The second gap of the optical superlattice −5 cos 2x + 5 cos 4x

An atom on the infinite line has H = −d²/dx² + V with V = −5 cos 2x + 5 cos 4x, of period π, in recoil units. Bound the gap between bands 2 and 3.

Bounds are rounded outwards (lower ones down, upper ones up). Percentages, and bounds on the gap for this V, come from the printed numbers.

V is even, so by Floquet theory gap n lies between the levels aₙ and bₙ that grow out of cos nx and sin nx. Here they are a₂ and b₂, of period π. Subdividing the period proves V ≥ v = −5.63, against −10 from the amplitudes alone.

a₂ is the second level among 1, cos 2x, cos 4x, …, where
V × 1 = −5 cos 2x + 5 cos 4x
V cos 2x = −2.5 + 2.5 cos 2x − 2.5 cos 4x + 2.5 cos 6x
V cos 4x = 2.5 − 2.5 cos 2x − 2.5 cos 6x + 2.5 cos 8x
Twice the mean of f(H − E)g, for f and g up to cos 4x, is the matrix

  [−2E, −5, 5]
  [−5, 6.5 − E, −2.5]
  [5, −2.5, 16 − E]

At E = 6.668 its pivots in Gaussian elimination (exact in sign) are −13.3, 1.71 and −0.00694. As two are negative, min–max gives a₂ < 6.668. On the omitted waves H − E ≥ q² + v − E, where q ≥ 6 is the wave number. So the Schur complement is at least the matrix minus Σ uuᵀ/(q² + v − E), with u each wave's column of couplings. For the lower bound take E = 6.573:

omitted | u | denominator
cos 6x | (0, 2.5, −2.5) | 36 − 5.63 − 6.573 = 23.797
cos 8x | (0, 0, 2.5) | 64 − 5.63 − 6.573 = 51.797

The entries that change are
(2, 2): −0.073 − 6.25/23.797 ≈ −0.33564
(2, 3): −2.5 + 6.25/23.797 ≈ −2.23736
(3, 3): 9.427 − 6.25/23.797 − 6.25/51.797 ≈ 9.04370

The pivots become −13.1, 1.57 and 0.00601. As only one is negative, a₂ ≥ 6.573.

b₂ is the lowest level among sin 2x, sin 4x, sin 6x, …, where
V sin 2x = −2.5 sin 2x − 2.5 sin 4x + 2.5 sin 6x
V sin 4x = −2.5 sin 2x − 2.5 sin 6x + 2.5 sin 8x
V sin 6x = 2.5 sin 2x − 2.5 sin 4x − 2.5 sin 8x + 2.5 sin 10x
Up to sin 6x the matrix is

  [1.5 − E, −2.5, 2.5]
  [−2.5, 16 − E, −2.5]
  [2.5, −2.5, 36 − E]

At E = 0.959 its pivots are 0.541, 3.49 and −0.00466. As one is negative, b₂ < 0.959. For the lower bound take E = 0.953:

omitted | u | denominator
sin 8x | (0, 2.5, −2.5) | 64 − 5.63 − 0.953 = 57.417
sin 10x | (0, 0, 2.5) | 100 − 5.63 − 0.953 = 93.417

The entries that change are
(2, 2): 15.047 − 6.25/57.417 ≈ 14.93815
(2, 3): −2.5 + 6.25/57.417 ≈ −2.39115
(3, 3): 35.047 − 6.25/57.417 − 6.25/93.417 ≈ 34.87124

The pivots become 0.547, 3.51 and 0.204. As none is negative, b₂ ≥ 0.953.

So 5.614 ≤ a₂ − b₂ ≤ 5.715. With other numbers of waves in each sector:

waves | b₂ | a₂ | uncertainty/gap | time
2 | [0.93, 1.09] | [5.3, 8.1] | 53% | 2 ms
3 | [0.9537, 0.9590] | [6.573, 6.668] | 1.8% | 3 ms
4 | [0.95425, 0.95444] | [6.584, 6.603] | 0.34% | 3 ms
5 | [0.9542593, 0.9542638] | [6.586561, 6.586646] | 0.0016% | 2 ms
6 | [0.95425954, 0.95425960] | [6.586564, 6.586580] | 0.00029% | 2 ms

The gap therefore lies in [5.63230440, 5.63232046]. Against a₂ ≈ 6.58657, the upper bound from three waves, 6.66716, is 0.08059 too high and the lower one, 6.57368, is 0.01289 too low. Using the smallest denominator throughout would leave it 0.02918 too low. Aronszajn's projection of V − v on the same waves leaves it 0.00722 too low.

Perturbatively, a₂ − b₂ is about twice the amplitude for scattering from wave number −2 to 2. Keeping only forward steps:
−2 → 0 → 2: (−2.5)×(−2.5)/4 ≈ 1.563
−2 → 2: 2.5
Twice their sum is about 8.13, which is 1.44 times the true value.

Changing one amplitude:

amplitude of cos 4x | a₂ − b₂
−5 | [−1.32, −1.31]
0 | [2.12, 2.13]
2.5 | [3.82, 3.83]
5 | [5.63, 5.64]
10 | [9.65, 9.66]
15 | [13.8, 13.9]

The change of sign proves that gap 2 closes for some amplitude between −5 and 0.